One hole at infinite repulsion on a ring of eight sites

Seven electrons, at most one to a site, move with the hopping T for each spin, whose one-particle matrix is also called T. For this Hamiltonian H, enclose the lowest eigenvalue E₀, and compare it with the fully polarized states, for
  T = (c₁†c₂ + c₁†c₈ + c₂†c₃ + c₃†c₄ + c₄†c₅ + c₅†c₆ + c₆†c₇ + c₇†c₈ + h.c.)

Split a state by the hole's site. Each hop maps one part unitarily onto another, so by Cauchy–Schwarz the energy is at least that of one particle whose amplitudes are the parts' norms, with every hopping negative (Nagaoka). For a positive vector, the least ratio of image to vector bounds that matrix from below. The negative hoppings map (1, 1, 1, 1, 1, 1, 1, 1) to (−2, −2, −2, −2, −2, −2, −2, −2), so E₀ ≥ −2.

Among polarized electrons the hole moves with −T. Here −T already has only negative hoppings, so a polarized state is a ground state. The amplitudes (1, 1, 1, 1, 1, 1, 1, 1) go to (−2, −2, −2, −2, −2, −2, −2, −2), and ⟨H⟩ = −16/8 = −2. The bounds meet, so E₀ = −2.